Casimir inequalities for the spin-(2, 2, 1, 1) Heisenberg ladder with alternating rungs

Each cell n ∈ ℤ has spins aₙ, bₙ, cₙ and dₙ of lengths 2, 2, 1 and 1 (ħ = 1), and

H = Σₙ [2 (aₙ·cₙ + bₙ·dₙ + cₙ·aₙ₊₁ + dₙ·bₙ₊₁) + 4 aₙ·bₙ + cₙ·dₙ].

Bound the ground-state energy per cell, e, in exact rationals by adding angular momenta.

Bounds and percentage ranges are rounded outwards (lower ends down, upper ends up). The gap and percentages come from the printed bounds.

Averaged over n, let x = ⟨aₙ·cₙ + bₙ·dₙ + cₙ·aₙ₊₁ + dₙ·bₙ₊₁⟩/4, y = ⟨aₙ·bₙ⟩ and z = ⟨cₙ·dₙ⟩, so that e = 8x + 4y + z. A block here is two groups of spins, with one coupling inside each and one between them. The pairs in a group of total length A add up to [A(A + 1) − Σs(s + 1)]/2, and groups of lengths A ≥ B have a scalar product in [−B(A + 1), AB]. A block's lowest level, averaged over its images under the lattice's symmetries, is a linear inequality on the means, and a linear program combines these.

Single bonds give x ≥ −3, y ≥ −6 and z ≥ −2, so e ≥ −24 − 24 − 2 = −50.

Blocks of three spins:
- c₁·(a₁ + a₂) ≥ −1×(4 + 1), so x ≥ −5/2 (the last optimum had −3).
- a₁·(b₁ + c₁) ≥ −2×(3 + 1), so x + y ≥ −8 (was −9).
- d₁·(b₁ + c₁) ≥ −1×(3 + 1), so x + z ≥ −4 (was −5).
Then e = 3x + 4(x + y) + (x + z) ≥ −15/2 − 32 − 4 = −87/2 = −43.5. An optimal point is x = −5/2, y = −11/2, z = −3/2.

Blocks of four spins:
- a₂·(c₁ + b₂ + c₂) ≥ −2×(4 + 1), so 2x + y ≥ −10 (was −21/2).
Then e = (x + y) + 3(2x + y) + (x + z) ≥ −8 − 30 − 4 = −42. An optimal point is x = −2, y = −6, z = −2. Such blocks of five or six gain nothing in x, y and z alone.

All two-group blocks of up to six among seven consecutive spins (ordered a₁, b₁, c₁, d₁, a₂, …), with 10 unknowns, stay at −42.

From above, take products of blocks in which two groups at full length are coupled to their least total spin. The projection theorem gives the moments, and a bond between blocks has their product. Periods of 1 and 2 cells were searched.
- Single spins, repeated every cell: point a₁, d₁ up and b₁, c₁ down. Then x = −2, y = −4 and z = −1, so e ≤ −33.
- Pairs: nothing lower was found.
- Up to five spins, repeated every two cells: couple d₁ + a₂ + d₂ (spin 4) with b₂ to total spin 2, pointing down, so that, for example, ⟨a₂·b₂⟩ = −5, ⟨d₁·b₂⟩ = −5/2, ⟨aᶻ₂⟩ = −5/3, ⟨dᶻ₁⟩ = −5/6 and ⟨bᶻ₂⟩ = 4/3; likewise c₂ + b₃ + c₃ with a₃, pointing up. Then x = (−4×5/2 − 4×25/18)/8 = −35/18, y = −5 and z = −25/36, so e ≤ −145/4 = −36.25.

Numerically, weighted clusters of 7 spins certify e ≥ −40.436 (0.1 s for the best cluster tried), and a matrix-product state of bond dimension 32 certifies e ≤ −39.463 (1 s). The gap between the rational bounds −42 and −145/4 is 5.75, about 15% of |e| ≈ 39.463. By the numerical bounds, the rational lower bound's own error is 27 to 45% of that gap.

The matrix-product state has x = −2.189, y = −5.201 and z = −1.148 (uncertified). Its excess over −42, which includes its own error, is the sum of each inequality's slack times its multiplier:

inequality | slack | multiplier | product
x + y ≥ −8 | 0.610 | 1 | 0.610
2x + y ≥ −10 | 0.421 | 3 | 1.263
x + z ≥ −4 | 0.663 | 1 | 0.663

These products, from the rounded means, add up to 2.536.